Casimir bounds for spins 5/2 on an octagonal bipyramid

All 10 sites have spin s = 5/2. H = Σ J Sᵢ·Sⱼ over 24 bonds:
J = 2 on 1–9, 1–10, 2–9, 2–10, 3–9, 3–10, 4–9, 4–10, 5–9, 5–10, 6–9, 6–10, 7–9, 7–10, 8–9, 8–10
J = 1 on 1–2, 1–8, 2–3, 3–4, 4–5, 5–6, 6–7, 7–8
Bound E₀, the lowest of its 6.0×10⁷ energies, by splitting H into solvable pieces.

Bounds are rounded outwards (lower ones down, upper ones up). Gaps, the slack and its shares come from the printed numbers.

If H is a sum of pieces, E₀ is at least the sum of their lowest eigenvalues. S(A) sums the spins on the sites A, so S(A)² = Σ s(s+1) + 2Σ Sᵢ·Sⱼ. Two such spins of sizes a and b, coupled to c (written a ⊗ b → c), have S(A)·S(B) = [c(c+1) − a(a+1) − b(b+1)]/2. Images are under the 32 symmetries generated by (2 8)(3 7)(4 6), (9 10) and (1 2 3 4 5 6 7 8).

Minimizing each bond, E₀ ≥ −8×(5/2)×(5/2 + 1) − 16×2×(5/2)×(5/2 + 1) = −350. That would need S₉·S(1…8) = −8×8.75 = −70, below its minimum −52.5.

A star is a site with some of its neighbours. A linear program shares the couplings among stars:
  1.5 S₉·S(1…8) ≥ −1.5×(5/2)×(20 + 1) = −78.75; likewise S₁₀·S(1…8)
  0.5 S₁·S(2,8,9,10) ≥ −0.5×(5/2)×(10 + 1) = −13.75 [8 images]
Pairs in several pieces get their full J: 2×0.5 = 1 on 1–2; 1.5 + 0.5 = 2 on 1–9 (and pairs equivalent by symmetry). So E₀ ≥ −2×78.75 − 8×13.75 = −267.5. No weights do better: ⟨Sᵢ·Sⱼ⟩ = −7.1875 on 1–2, 1–8, 2–3, 3–4, 4–5, 5–6, 6–7, 7–8; −6.5625 on 1–9, 1–10, 2–9, 2–10, 3–9, 3–10, 4–9, 4–10, 5–9, 5–10, 6–9, 6–10, 7–9, 7–10, 8–9, 8–10 obeys all such inequalities at this energy. But it makes S(1,2,9)² = 26.25 + 2×(−7.1875 − 2×6.5625) = −14.375, below its minimum 0.75.

Adding triangles:
  S₉·S(1…8) ≥ −(5/2)×(20 + 1) = −52.5; likewise S₁₀·S(1…8)
  0.25 S(1,2,9)² ≥ 0.25×(1/2)×(3/2) = 0.1875 [16 images]
Pairs in several pieces get their full J: 2×0.5 = 1 on 1–2; 1 + 2×0.5 = 2 on 1–9 (and pairs equivalent by symmetry). Subtract the squares' s(s+1) terms, 12×8.75 = 105. So E₀ ≥ −2×52.5 + 16×0.1875 − 105 = −207. Bicliques such as S(9,10)·S(1…8) gain nothing.

S(A)², S(B)² and S(A)·S(B) commute, so mixed pieces are solvable too, bonded or not:
  2 S₉·S(1…8) + (9/68) S(1…8)² is least at 5/2 ⊗ 18 → 31/2: 2×(−95/2) + (9/68)×342 = −1691/34 [2 images]
  −(9/34) S(1,2,3)·S(5,6,7) + (2/17) S(1,2,3)² + (2/17) S(5,6,7)² is least at 15/2 ⊗ 15/2 → 15: −(9/34)×(225/4) + (2/17)×(255/4) + (2/17)×(255/4) = 15/136 [4 images]
  −(1/2) S(1,5)·S(3,7) + (9/68) S(1,5)² + (9/68) S(3,7)² is least at 5 ⊗ 5 → 10: −(1/2)×25 + (9/68)×30 + (9/68)×30 = −155/34 [2 images]
Pairs in several pieces get their full J: 2×9/34 + 2×4/17 = 1 on 1–2; 2×9/34 + 4/17 − 9/34 − 1/2 = 0 on 1–3; 2×9/34 − 2×9/34 = 0 on 1–4; 3×9/34 − 3×9/34 = 0 on 1–5 (and pairs equivalent by symmetry). Subtract the squares' s(s+1) terms, 6×(35/4) = 105/2. So E₀ ≥ −2×1691/34 + 4×15/136 − 2×155/34 − 105/2 = −2731/17.

Any state's mean energy bounds E₀ from above. A collinear state with 9, 10 down frustrates 1–2, 1–8, 2–3, 3–4, 4–5, 5–6, 6–7, 7–8 and gives −16×12.5 + 8×6.25 = −150. In a coupled state Sᵢ acts as gᵢS(A) (projection theorem), with g = 1 at first. Joining A to B adds the energy K times the product S(A)·S(B), where K = Σ J gᵢgⱼ over the bonds between them:
  Align S(1…8) to 20: g = 1/8, inner bonds 8×1×6.25 = 50.
  Align S(9,10) to 5: g = 1/2.
  S(1…8) with S(9,10), 20 ⊗ 5 → 15: product (240 − 420 − 30)/2 = −105, K = 16×2×(1/8)×(1/2) = 2, energy −210.
So E₀ ≤ 50 − 210 = −160, with S = 15.

method | certified E₀ | relative gap to −160.00
24 bonds | ≥ −350.00 | 119%
+ 582 stars | ≥ −267.50 | 67%
+ 16 triangles | ≥ −207.00 | 29%
+ 271 bicliques | ≥ −207.00 | 29%
8 pieces as above | ≥ −160.65 | 0.41%
SDP, ⟨O†O⟩ ≥ 0 for O linear in the spins (6 moments, <0.1 s) | ≥ −210.01 | 31%
SDP, O quadratic (76 moments, 0.1 s) | ≥ −160.28 | 0.18%
collinear | ≤ −150.00 | 6.3%
coupled | ≤ −160.00 | 0
matrix-product state (11 multiplets kept, S = 15, 2 s) | ≤ −159.9999 | <0.001%

Uncertified ⟨Sᵢ·Sⱼ⟩, averaged over images, in the matrix-product state (coupled state in brackets): 6.25 (6.25) on 1–2, −6.56 (−6.56) on 1–9. The last split's slack, −160 + 160.648 = 0.648, divides among its pieces by how far their means in that state (from unrounded correlations) exceed their minima:
piece | mean | minimum | share with images
2 S₉·S(1…8) + (9/68) S(1…8)² | −49.412 | −1691/34 | 100%
−(9/34) S(1,2,3)·S(5,6,7) + (2/17) S(1,2,3)² + (2/17) S(5,6,7)² | 15/136 | 15/136 | 0%
−0.5 S(1,5)·S(3,7) + (9/68) S(1,5)² + (9/68) S(3,7)² | −155/34 | −155/34 | 0%